A ground-state bootstrap for a spin-½ chain with XZ, ZX, X and Z terms

Each site n ∈ ℤ has a spin ½, with Pauli matrices Xₙ, Yₙ, Zₙ, and

H = Σₙ [XₙZₙ₊₁ + ZₙXₙ₊₁ + Xₙ + 0.5 Zₙ].

Without a trial state, bound ⟨ZₙXₙ₊₁⟩ and the energy per site, e, in every translation-invariant ground state.

Bounds are rounded outwards (lower ones down, upper ones up). Widths and percentages come from the printed bounds.

A ground state is stationary and no local operator A can lower its energy, so ⟨[H, A]⟩ = 0 and ⟨A†[H, A]⟩ ≥ 0. Here

[H, Xₙ] = 2i(0.5Yₙ + Xₙ₋₁Yₙ + YₙXₙ₊₁),
[H, Yₙ] = 2i(−0.5Xₙ + Zₙ − Xₙ₋₁Xₙ + Zₙ₋₁Zₙ − XₙXₙ₊₁ + ZₙZₙ₊₁),
[H, Zₙ] = 2i(−Yₙ − Zₙ₋₁Yₙ − YₙZₙ₊₁).

A semidefinite program over locally translation-invariant density matrices on three spins gives only ⟨ZₙXₙ₊₁⟩ ≥ −0.708. Each line adds one equation, or the real part of one inequality, rescaled and with its strings translated to the origin. It was picked for its gain and brevity, from up to 12 violated ones tried at that step. Its value at the previous optimum and the program's new bound follow. Any last steps that gained almost nothing are left out.
- A = Y₁X₂: ⟨2X₁ + X₁X₂ − Y₁Y₂ − 2Z₁X₂ + 2X₁X₂X₃ − 2Y₁Y₂X₃ − 2Z₁Z₂X₃⟩ = 0 (was 1.41), and now ⟨ZₙXₙ₊₁⟩ ≥ −0.672.
- A = Z₁Y₂X₃: ⟨2Y₁Y₂X₃ + Z₁X₂X₃ − Z₁Y₂Y₃ − 2Z₁Z₂X₃⟩ = 0 (was 0.29), and still ⟨ZₙXₙ₊₁⟩ ≥ −0.672.
- A = Z₁Y₂: ⟨2Z₁ − 2Y₁Y₂ − Z₁X₂ + 2Z₁Z₂ − 2Z₁X₂X₃ − 2Z₁Y₂Y₃ + 2Z₁Z₂Z₃⟩ = 0 (was −0.91), and now ⟨ZₙXₙ₊₁⟩ ≥ −0.664.

Starting afresh from ⟨ZₙXₙ₊₁⟩ ≤ 0.708:
- A = X₁ − 2iY₁X₂: ⟨12X₁ + 9Z₁ + 10X₁Z₂ + 26Z₁X₂ + 8X₁X₃⟩ ≤ −8 (was 18.38), and now ⟨ZₙXₙ₊₁⟩ ≤ 0.218.
- A = X₁ − iY₁X₂ − iZ₁Y₂: ⟨3X₁ + X₁Z₂ − 2Y₁Y₂ + 7Z₁X₂ − 2Z₁Z₃⟩ ≤ −2 (was 1.57), and now ⟨ZₙXₙ₊₁⟩ ≤ 0.129.
- A = X₁ + 2iY₁ + 2Z₁Z₂: ⟨8X₁ + 17Z₁ + 32X₁Z₂ + 20Y₁Y₂ + 34Z₁X₂ − 4Z₁Z₂ + 16Z₁Z₃ − 4X₁X₂Z₃ + 4Y₁Y₂Z₃ − 4Z₁Z₂Z₃⟩ ≤ −12 (was 13.21), and now ⟨ZₙXₙ₊₁⟩ ≤ 0.066.
- A = Z₂ + 2iY₁X₂ + 2Z₁X₂: ⟨9X₁ + 12Z₁ + 5X₁Z₂ − 2Y₁Y₂ + 20Z₁X₂ − 2Z₁Z₂ + 8X₁Z₂X₃ − 2Z₁X₂X₃ − 2Z₁Y₂Y₃ − 2Z₁Z₂Z₃⟩ ≤ −8 (was −1.54), and now ⟨ZₙXₙ₊₁⟩ ≤ 0.023.

Starting afresh from e ≤ 2.219:
- A = X₁Y₂ − iX₁Z₂ − Y₁Z₂: ⟨7X₁ + 6Z₁ + 8X₁Z₂ + 2Y₁Y₂ + 5Z₁X₂ + 2X₁X₃ + 2Z₁Z₃ + 2X₁Z₂X₃ + 2Z₁X₂Z₃⟩ ≤ −3 (was 21.80), and now e ≤ 0.280.
- A = Z₂ + iY₁X₂ + iZ₁Y₂: ⟨6X₁ + 3Z₁ + 2X₁Z₂ − 4Y₁Y₂ + 14Z₁X₂ − 4X₁X₃⟩ ≤ −4 (was 10.52), and now e ≤ −0.057.
- A = X₂ − iX₁Y₂ − iY₁Z₂: ⟨3X₁ + 7X₁Z₂ − 2Y₁Y₂ + Z₁X₂ − 2Z₁Z₃⟩ ≤ −2 (was 3.14), and now e ≤ −0.167.

The state may be averaged over complex conjugation and over the Pauli strings that commute with H, which settles many equations. With the remaining ones that fit the window (for single strings A within it), and the inequalities of all A on k adjacent spins, the bounds are as follows. Widths are those of e, relative to the estimate |e| ≈ 1.63077 from the trial state below.

spins | k | equations | ⟨ZₙXₙ₊₁⟩ | e | width / |e| | time
3 | 2 | 7 | −0.649 to −0.272 | −1.651 to −0.836 | 50% | 0.08 s
4 | 3 | 22 | −0.600 to −0.559 | −1.643 to −1.504 | 8.5% | 0.7 s
5 | 3 | 94 | −0.5739 to −0.5658 | −1.631234 to −1.602 | 1.8% | 2 s
6 | 3 | 376 | −0.5734 to −0.5688 | −1.631234 to −1.616 | 0.93% | 38 s

A matrix-product state of bond dimension 16 has ⟨ZₙXₙ₊₁⟩ = −0.5710 and proves e ≤ −1.63077. On five spins:

conditions | ⟨ZₙXₙ₊₁⟩
equations only | −0.601 to 0.591
equations, k = 1 | −0.601 to 0.271
equations, k = 2 | −0.595 to −0.344
equations, k = 3 | −0.5739 to −0.5658
e ≤ −1.63077 only | −0.583 to −0.563
equations, k = 3, e ≤ −1.63077 | −0.5735 to −0.5685

The interval from commutators, of width 0.0081, is 2.5 times narrower than the one from the trial energy, of width 0.020. On five spins positivity alone gives e ≥ −1.631417, and commutators raise that to −1.631234, closing about 28% of its gap to −1.63077. Without a trial state, the best bounds are −0.5734 ≤ ⟨ZₙXₙ₊₁⟩ ≤ −0.5688 and −1.631234 ≤ e ≤ −1.616. They come from the first table's row for six spins. The programs' certificates are not printed.